Relaxation rate of a facilitated spin chain with a softened constraint

In equilibrium the sites of an infinite chain independently hold 0 or 1, with probabilities 1/2 and 1/2. Site i is redrawn at rate 1 if all of {i − 1, i + 2} are 1, and at rate 1/10 otherwise. Bound the generator's gap Δ.

All bounds are rounded outwards (lower ones down, upper ones up). The percentage width comes from the printed bounds, as does the percentage after “at least”, which is rounded down.

Minus the generator is H = Σhᵢ, where hᵢ = g(1 − average over site i), and the rate g depends on the context, which is written with a dot for that site. Comparison with independent sites gives Δ ≥ 1/10.

On 2 free sites (in parentheses) between fixed ones, the nonzero blocks of H are
0(00,01,10,11)00 (and 2 more with this spectrum): [[2,−1,−1,0], [−1,2,0,−1], [−1,0,2,−1], [0,−1,−1,2]]/20, eigenvalues 0, 1/10 (×2), 1/5
0(00,01,10,11)01 (and 2 more with this spectrum): [[2,−1,−1,0], [−1,2,0,−1], [−1,0,11,−10], [0,−1,−10,11]]/20, characteristic polynomial x(10x − 1)(200x² − 240x + 31), eigenvalues 0, 1/10, (12 − √82)/20, (12 + √82)/20
1(00,01,10,11)10: [[11,−1,−10,0], [−1,11,0,−10], [−10,0,11,−1], [0,−10,−1,11]]/20, eigenvalues 0, 1/10, 1, 11/10
1(00,01,10,11)11: [[11,−1,−10,0], [−1,11,0,−10], [−10,0,20,−10], [0,−10,−10,20]]/20, characteristic polynomial x(x − 1)(20x² − 42x + 13), eigenvalues 0, (21 − √181)/20, 1, (21 + √181)/20

On 3 free sites, the slowest blocks of H are
0(000,001,010,011,100,101,110,111)00: [[3,−1,−1,0,−1,0,0,0], [−1,3,0,−1,0,−1,0,0], [−1,0,3,−1,0,0,−1,0], [0,−1,−1,3,0,0,0,−1], [−1,0,0,0,3,−1,−1,0], [0,−1,0,0,−1,3,0,−1], [0,0,−1,0,−1,0,3,−1], [0,0,0,−1,0,−1,−1,3]]/20, eigenvalues 0, 1/10 (×3), 1/5 (×3), 3/10
0(000,001,010,011,100,101,110,111)01 (and 2 more with this spectrum): [[3,−1,−1,0,−1,0,0,0], [−1,3,0,−1,0,−1,0,0], [−1,0,12,−10,0,0,−1,0], [0,−1,−10,12,0,0,0,−1], [−1,0,0,0,3,−1,−1,0], [0,−1,0,0,−1,3,0,−1], [0,0,−1,0,−1,0,12,−10], [0,0,0,−1,0,−1,−10,12]]/20, characteristic polynomial x(10x − 1)²(5x − 1)(200x² − 240x + 31)(200x² − 280x + 57), eigenvalues 0, 1/10 (×2), (12 − √82)/20, 1/5, (14 − √82)/20, …

Upper bounds. A test function Σₓe^(ikx)uₓ gives Δ ≤ f/S, its Dirichlet form over its variance, per site. Below, [w] is 1 where the string w occurs and 0 elsewhere. For u = [000] at k = 0, f sums probability × rate × |change|² over one direction of each move that contributes: 00(1→0)00 1/32 × 1/20 × 9; 00(1→0)01 1/32 × 1/20 × 4; 00(1→0)1 1/16 × 1/20 × 1; 10(1→0)00 1/32 × 1/20 × 4; 10(1→0)01 1/32 × 1/20 × 1; 1(1→0)00 1/16 × 1/20 × 1. S is the Fourier sum of the covariances at all distances. The best few distinct bounds from each length of string, with k the best multiple of π/2 or π/3 for each u:
u | mean | covariance at distance 0, 1, … | k | S | f | Δ ≤
[0] | 1/2 | 1/4 | 0 | 1/4 | 13/160 | 13/40
[00] | 1/4 | 3/16, 1/16 | 0 | 5/16 | 21/320 | 21/100
[10] | 1/4 | 3/16, −1/16 | π | 5/16 | 57/320 | 57/100
[000] | 1/8 | 7/64, 3/64, 1/64 | 0 | 15/64 | 11/320 | 11/75
[010] | 1/8 | 7/64, −1/64, 1/64 | π | 11/64 | 1/20 | 16/55
[0000] | 1/16 | 15/256, 7/256, 3/256, 1/256 | 0 | 37/256 | 33/1280 | 33/185
[00000] | 1/32 | 31/1024, 15/1024, 7/1024, 3/1024, … | 0 | 83/1024 | 89/5120 | 89/415
[000001] | 1/64 | 63/4096, −1/4096, −1/4096, −1/4096, … | 0 | 53/4096 | 13/4096 | 13/53
Optimizing u on 2, 3, 7, 9 sites (2, 4, 64, 256 parameters, 0.7 s) gives Δ ≤ 0.210, 0.1394, 0.13422, 0.13421 at k = 0.

Lower bounds. Let εₘ be the least nonzero level of m consecutive terms with the worst fixed boundary. Terms more than 2 apart commute, so their products are ≥ 0, and ‖h‖ ≤ 1. Squaring the block and adding its translates, as Knabe did, then gives Δ ≥ (mεₘ − 2²)/(m − 2), which no length below makes positive. More flexibly, a semidefinite program makes Σᵢⱼhᵢhⱼ/(m − |i − j|) − γΣhᵢ/m + Y⊗1 − 1⊗Y ≥ 0 on the block, where Y acts on the excited states of m − 1 terms, within each class of strings that they connect. Over all translates Y cancels and only distant products are missing, so H² ≥ γH and Δ ≥ γ.
m | largest matrix | εₘ ≥ | that boundary | unknowns in Y | γ | seconds
3 | 8 | 1/10 | 0…00 | 48 | fails (≈ −0.012) | 0.03
4 | 16 | 1/10 | 0…00 | 224 | 0.112 | 0.08
5 | 32 | 1/10 | 0…00 | 960 | 0.13385 | 0.5
6 | 64 | 1/10 | 0…00 | 3968 | 0.13409 | 13
7 | 128 | 0.099999 | 0…00 | – | not run | 0.09
8 | 256 | 0.099999 | 0…00 | – | not run | 0.4

What mattered at m = 5. Each version of that inequality is limited by a worst block state (uncertified), whose products at distance 0, 1, … add up to about the best γ, in units of its energy. With Y = 0 it has 8, 47, 32, 8, 5% of its energy on successive terms, whereas Y forces equal shares.
version | % of its energy in the leading contexts | products by distance | γ
Y = 0 | 1·11: 37, 0·10: 14, 0·11: 12, 1·10: 9, the rest: 28 | 0.5010, −0.1769, −0.2935, 0.0396, 0.0024 | 0.0725
no products beyond distance 2 | 1·11: 22, 1·10: 20, 0·10: 15, 0·11: 10, the rest: 33 | 0.3342, −0.0875, −0.1536 | 0.0930
full | 0·00: 39, 0·01: 22, 1·00: 16, 0·10: 9, the rest: 14 | 0.141, −0.0004, −0.012, 0.004, 0.002 | 0.13385

So 0.13409 ≤ Δ ≤ 0.13421, a width of 0.089% of the upper bound. The level ε₈ ≤ 0.100001, with 33, ≈0, ≈0, ≈0, ≈0, ≈0, 33, 33% (100% in all before rounding) of its energy on successive terms (averaged over its degenerate states), lies at least 25% below Δ: the ends put it inside the bulk gap.